Two bosons in a triple well, in one dimension

Two bosons (ħ = m = 1) move in the continuum on the whole line, in the potential v(x) = −3 exp(−(x + 2)²/0.5625) − 4 exp(−x²/0.5625) − 3 exp(−(x − 2)²/0.5625). They have the Rydberg-dressed repulsion w(r) = 1/[1 + (r/2)⁶]. E is the lowest level, and E′ the second level.

Bounds, including those on v and orbital energies, are rounded outwards (lower ones down, upper ones up). Tabulated gaps come from the printed numbers.

Cutting the line at ±7 with Neumann conditions can only lower E, and v ≥ −0.001 outside. With one or two particles out there, their repulsion dropped and the rest bounded as below, the energy is at least −2.577 − 0.001 = −2.578 or −2 × 0.001 = −0.002. So a lower bound for |x| < 7 holds on the whole line, up to −2.578.

Inside the cuts, orbitals 1 to 5 have energies of at least −2.577, −1.797, −1.632, −0.316, 0.024. Dropping w gives E ≥ −2 × 2.577 = −5.154.

A preliminary trial state gives E ≤ −4.26. Bazley's inequality w ≥ P[P(w + c)⁻¹P]⁻¹P − c holds for any projection P and shift c > 0. If P keeps the orbital products with energy under the cutoff −4.26 + c, all others stay at or above −4.26, and a finite matrix gives the bound. For the orbitals (1,1) alone, ⟨w⟩ ≈ 0.935 would become 1/0.6235 − 0.7 ≈ 0.904 at c = 0.7. The cutoff −3.56 keeps (1,1), (1,2), (1,3) and (2,2), where 1/(w + 0.7) ≈ [[0.623, 0, −0.087, −0.049], [0, 0.809, 0, 0], [−0.087, 0, 0.881, 0.189], [−0.049, 0, 0.189, 0.970]]. From unrounded entries and orbital energies, H becomes [[−4.224, 0, 0.149, 0.054], [0, −3.837, 0, 0], [0.149, 0, −3.709, −0.225], [0.054, 0, −0.225, −3.215]], which gives −4.277. The best trial state's main configurations in the first eight orbitals have these uncertified weights.
orbitals | energy | in that matrix's lowest state | in the best trial state (hard-wall orbitals)
(1,1) | −2 × 2.577 = −5.154 | 0.9018 | 0.9097
(1,3) | −2.577 − 1.632 = −4.209 | 0.0860 | 0.0763
(2,2) | −2 × 1.797 = −3.594 | 0.0122 | 0.0124
(2,4) | −1.797 − 0.316 = −2.113 | left out | 0.0007
(1,5) | −2.577 + 0.024 = −2.553 | left out | 0.0003
all others | – | under 0.0005 | 0.0006

Rayleigh–Ritz with walls at ±7 gives upper bounds, and gaps are relative to w's effect, 0.885.
c | cutoff | Neumann states | lower | upper | gap | time
0.7 | −3.56 | 4 | −4.277 | −4.264 | 1.5% | 40 ms
2 | −2.26 | 10 | −4.2702 | −4.2654 | 0.54% | 40 ms
5 | 0.74 | 48 | −4.26904 | −4.26862 | 0.047% | 50 ms
10 | 5.74 | 135 | −4.268945 | −4.268923 | 0.0025% | 70 ms
30 | 25.74 | 459 | −4.2689382 | −4.2689361 | 0.00024% | 0.27 s
At the fixed cutoff 5.74, c = 0.5 gives −4.2691374, c = 5 gives −4.2689627, c = 10 gives −4.2689443 and c = 11 gives only the omitted states' 5.74 − 11 = −5.26. Altogether −4.2689382 ≤ E ≤ −4.2689361. Even without w, the enclosures of the orbital energies would leave a gap of 1.1×10⁻⁶.

The same method encloses the other states.
state | bound without w (inside the cuts) | main orbitals and weight | lower | upper | minus E
second level | −4.374 | (1,2), 95% | −3.8155176 | −3.8155137 | [0.4534185, 0.4534245]
third level | −4.209 | (1,3), 75% | −3.7317271 | −3.7317234 | [0.5372090, 0.5372148]

Other repulsions give:
w | E | E′ − E
0.1/[1 + (r/2)⁶] | [−5.05964, −5.05962] | [0.74948, 0.74951]
0.25/[1 + (r/2)⁶] | [−4.92098, −4.92097] | [0.70153, 0.70155]
0.5/[1 + (r/2)⁶] | [−4.69405, −4.69404] | [0.61833, 0.61835]
1.5/[1 + (r/2)⁶] | [−3.93415, −3.93414] | [0.34485, 0.34488]